Diamagnetism and the Landau bound combined

(a) A particle in the plane has H = Π² + V, where Π = p − A and ħ = 2m = 1. The field curl A is B = r² + 6, and V = r⁴. Enclose its lowest energy E₀ over all angular momenta.
(b) As in (a), with B = 2r² + 6.
(c) As in (a), with B = 3r² + 6.

Bounds are rounded outwards (lower ones down, upper ones up). Gaps and percentages come from the rounded numbers as printed.

(a) As [Π₁, Π₂] = iB, Π² − B is a square. By the diamagnetic inequality also Π² ≥ div W − W² for any radial field W, with div W = W′ + W/r. Mixing them in shares θ and 1 − θ gives H ≥ U = V + θB + (1 − θ)(div W − W²).

θ = 1 has U = r⁴ + r² + 6, and so E₀ ≥ 6.

θ = 0 with W = r has
  U = r⁴ + (2 − r²) = r⁴ − r² + 2
  U − 7/4 = r⁴ − r² + 1/4 = (r² − 1/2)² ≥ 0
so E₀ ≥ 7/4 = 1.75.

θ = 9/10 with W = r² + 7r/2 has
  U = r⁴ + (9/10)(r² + 6) + (1/10)(−r⁴ − 7r³ − 49r²/4 + 3r + 7) = 9r⁴/10 − 7r³/10 − 13r²/40 + 3r/10 + 61/10
  U − 61/10 = 9r⁴/10 − 7r³/10 − 13r²/40 + 3r/10 = r(r − 2/3)²(9r/10 + 153/320) + (7/320)r(r − 2)² ≥ 0
so E₀ ≥ 61/10 = 6.1.

Upper bound. Take A azimuthal, of size r³/4 + 3r. Radial states see the potential r⁶/16 + 5r⁴/2 + 9r². The state ψ = e^(−ar²/2) has ⟨rⁿ⁺²⟩/⟨rⁿ⟩ = (n + 2)/(2a), and kinetic energy a. So ⟨H⟩ = a + 3/(8a³) + 5/a² + 9/a, which has a minimum near a = 3.46, and a = 7/2 gives E₀ ≤ 7/2 + 3/343 + 20/49 + 18/7 = 4451/686 < 6.489.

So 6.100 ≤ E₀ ≤ 6.489, a gap of 6.2% of ⟨Π²⟩ (6.32). Numerically (uncertified) E₀ ≈ 6.4816. On the same scale the lower bounds 6.000, 1.750 and 6.100 miss it by 7.6%, 75% and 6.0%, and the upper by 0.12%.

(b) θ = 1 has U = r⁴ + 2r² + 6, and so E₀ ≥ 6.

θ = 0 with W = r has
  U = r⁴ + (2 − r²) = r⁴ − r² + 2
  U − 7/4 = r⁴ − r² + 1/4 = (r² − 1/2)² ≥ 0
so E₀ ≥ 7/4 = 1.75.

θ = 9/10 with W = r² + 9r/2 has
  U = r⁴ + (9/10)(2r² + 6) + (1/10)(−r⁴ − 9r³ − 81r²/4 + 3r + 9) = 9r⁴/10 − 9r³/10 − 9r²/40 + 3r/10 + 63/10
  U − 63/10 = 9r⁴/10 − 9r³/10 − 9r²/40 + 3r/10 = r(r − 3/4)²(9r/10 + 9/32) + (27/160)r(r − 11/12)² ≥ 0
so E₀ ≥ 63/10 = 6.3.

Upper bound. Take A azimuthal, of size r³/2 + 3r. Radial states see the potential r⁶/4 + 4r⁴ + 9r². The state ψ = e^(−ar²/2) has ⟨rⁿ⁺²⟩/⟨rⁿ⟩ = (n + 2)/(2a), and kinetic energy a. So ⟨H⟩ = a + 3/(2a³) + 8/a² + 9/a, which has a minimum near a = 3.70, and a = 11/3 gives E₀ ≤ 11/3 + 81/2662 + 72/121 + 27/11 = 53879/7986 < 6.747.

So 6.300 ≤ E₀ ≤ 6.747, a gap of 6.8% of ⟨Π²⟩ (6.59). Numerically (uncertified) E₀ ≈ 6.7335. On the same scale the lower bounds 6.000, 1.750 and 6.300 miss it by 11%, 76% and 6.6%, and the upper by 0.20%.

(c) θ = 1 has U = r⁴ + 3r² + 6, and so E₀ ≥ 6.

θ = 0 with W = r has
  U = r⁴ + (2 − r²) = r⁴ − r² + 2
  U − 7/4 = r⁴ − r² + 1/4 = (r² − 1/2)² ≥ 0
so E₀ ≥ 7/4 = 1.75.

θ = 9/10 with W = r²/2 + 11r/2 has
  U = r⁴ + (9/10)(3r² + 6) + (1/10)(−r⁴/4 − 11r³/2 − 121r²/4 + 3r/2 + 11) = 39r⁴/40 − 11r³/20 − 13r²/40 + 3r/20 + 13/2
  U − 162/25 = (r − 3/5)²(39r²/40 + 31r/50 + 73/2000) + (63/2000)(r − 7/15)² ≥ 0
so E₀ ≥ 162/25 = 6.48.

Upper bound. Take A azimuthal, of size 3r³/4 + 3r. Radial states see the potential 9r⁶/16 + 11r⁴/2 + 9r². The state ψ = e^(−ar²/2) has ⟨rⁿ⁺²⟩/⟨rⁿ⟩ = (n + 2)/(2a), and kinetic energy a. So ⟨H⟩ = a + 27/(8a³) + 11/a² + 9/a, which has a minimum near a = 3.91, and a = 4 gives E₀ ≤ 4 + 27/512 + 11/16 + 9/4 = 3579/512 < 6.991.

So 6.480 ≤ E₀ ≤ 6.991, a gap of 7.5% of ⟨Π²⟩ (6.84). Numerically (uncertified) E₀ ≈ 6.9674. On the same scale the lower bounds 6.000, 1.750 and 6.480 miss it by 14%, 76% and 7.1%, and the upper by 0.35%.